Temple's inequality for a well between two plateaus

A particle on the line has H = −d²/dx² + V with V = 9 tanh³x + 12 tanh²x − 9 tanh x (ħ²/2m = 1). E₀ is its lowest energy. Enclose E₀ from the mean and variance of H in simple states, with a proved bound on the next level.

Bounds are rounded outwards (lower ones down, upper ones up). Gaps and percentages come from the rounded numbers as printed.

Put t = tanh x ∈ (−1, 1), so that t′ = 1 − t² and V = 9t³ + 12t² − 9t, which tends to 12 on the left and 12 on the right.

Let E₁ be the bottom of the rest of the spectrum. The Rosen–Morse potential V₀ = 12t² − 2t has levels eₙ = 12 − (3 − n)² − 1/(3 − n)² while 3 − n > 1, and a continuum from 10. Since
  V − V₀ + 5/2 = 9t³ − 7t + 5/2 = 9(t − 1/2)²(t + 1) + (1/4)(1 − t) ≥ 0
min–max gives E₁ ≥ 31/4 − 5/2 = 21/4.

If E₁ ≥ ρ, then (H − E₀)(H − ρ) ≥ 0, so a state of mean energy η < ρ and variance σ² gives Temple's bounds η − σ²/(ρ − η) ≤ E₀ ≤ η. Take ρ = 21/4.

For ψ = φ = e^x·(sech x)^(7/2), (H − 5/2)ψ = (9t³ − 15t²/4 − 2t)φ. Averaging over the normalized φ², (n + 7)⟨tⁿ⁺¹⟩ = n⟨tⁿ⁻¹⟩ + 2⟨tⁿ⟩, so ⟨t⟩ = 2/7, ⟨t²⟩ = 11/56, ⟨t³⟩ = 3/28, ⟨t⁴⟩ = 9/112, ⟨t⁵⟩ = 3/56 and ⟨t⁶⟩ = 19/448. Then
  (ψ, (H − 5/2)ψ) = ⟨9t³ − 15t²/4 − 2t⟩ = 27/28 − 165/224 − 4/7 = −11/32
  ‖(H − 5/2)ψ‖² = ⟨81t⁶ − 135t⁵/2 − 351t⁴/16 + 15t³ + 4t²⟩ = 1539/448 − 405/112 − 3159/1792 + 45/28 + 11/14 = 115/256
so η = 5/2 − 11/32 = 69/32 and σ² = 115/256 − (11/32)² = 339/1024. Thus E₀ ≥ 69/32 − (339/1024)/(21/4 − 69/32) = 541/264 > 2.049.

So 2.049 ≤ E₀ ≤ 2.157, a gap of 3.1% of the zero-point energy (3.51). Numerically (uncertified) E₀ ≈ 2.1300. On the same scale the lower bound misses it by 2.3%, and the upper by 0.77%. With the numerical E₁ ≈ 7.905 for ρ, this state would give about 2.0987 (uncertified).